Making a bootstrap see the offset charge of a Cooper-pair box with Josephson energy −2 cos φ + 2 cos 4φ

An island has H = 4(n − g)² + V in units of e²/2C, with V = −2 cos φ + 2 cos 4φ and offset charge g = 0.5. The phase has period 2π, and n = −i d/dφ counts Cooper pairs, with no cut-off. Bound the ground energy E₀.

Bounds, including those on the charging energy, ε and the shift, are rounded outwards (lower ones down, upper ones up). Gaps and percentages come from the printed numbers.

The charging energy is 4n² − 4n + 1. With u = exp(iφ), n − g has the same commutators as n, so squares alone can't prove more than the ground energy at g = 0. But charges are integers, which makes P = n(n − 1) nonnegative.

Subtracting
  1.6n(n − 1)
leaves the charging energy 2.4n² − 2.4n + 1, which is at least 0.4 for all real n. Its offset can only raise the energy, so E₀ ≥ 0.4 + min ε, where ε is the local energy of any exp F under 2.4n² + V. Take
  F = 0.34 cos φ − 0.05 cos 4φ
  ∂F = −0.34 sin φ + 0.2 sin 4φ
  ε = −0.18672 − 1.184 cos φ + 0.13872 cos 2φ + 0.1632 cos 3φ + 0.08 cos 4φ − 0.1632 cos 5φ + 0.048 cos 8φ
A sum of squares proves ε ≥ −1.16, so E₀ ≥ −0.76. On the charge states −1, 0, 1, 2,
  H = [9, −1, 0, 0; −1, 1, −1, 0; 0, −1, 1, −1; 0, 0, −1, 9],
and the vector (0.11, 1, 1, 0.11) gives E₀ ≤ −0.109.

Level L imposes ⟨O†O⟩ ≥ 0 on products of up to L of V's exponentials, or up to L − 1 and one charge, and ⟨O†PO⟩ ≥ 0 on products of up to L − 1. The duals are checked exactly. The gap is the distance to the best upper bound, relative to the shift E₀(g) − E₀(0) ≈ 0.344.

L | free moments | lower bound without P | with P | gap | seconds
1 | 10 | −1.01 | −0.90 | 2.2 | 0.02
2 | 32 | −0.4879 | −0.1512 | 0.025 | 0.05
3 | 56 | −0.486603 | −0.142727 | 7.3×10⁻⁵ | 0.3
4 | 80 | −0.48660193 | −0.14270187 | 5.8×10⁻⁸ | 0.7

A trial state with |n| ≤ 30 gives E₀ ≤ −0.14270185. At g = 0, the last bound without P and a similar trial state put E₀(0) in [−0.48660193, −0.48660192], so the shift lies in [0.34390005, 0.34390008]. At level 2 the heaviest term with P is about 2.6 O†PO, with O ≈ 1 − 0.1u − 0.1u⁻¹, rounded to tenths and without any smaller terms.

kept at level 2 (selected cases) | lower bound | part of the full gain
no P | −0.4879 | 0%
only ⟨P⟩ ≥ 0 | −0.3210 | 49.6%
everything | −0.1512 | 100%

The last optimum without P has ⟨n⟩ = g and ⟨n(n − 1)⟩ = −0.15, which no integer charge allows.

As the offset varies:

g | E₀, from level 2 and a trial state
0.1 | [−0.4663, −0.4609]
0.2 | [−0.3964, −0.3885]
0.3 | [−0.2948, −0.2853]
0.4 | [−0.1945, −0.1860]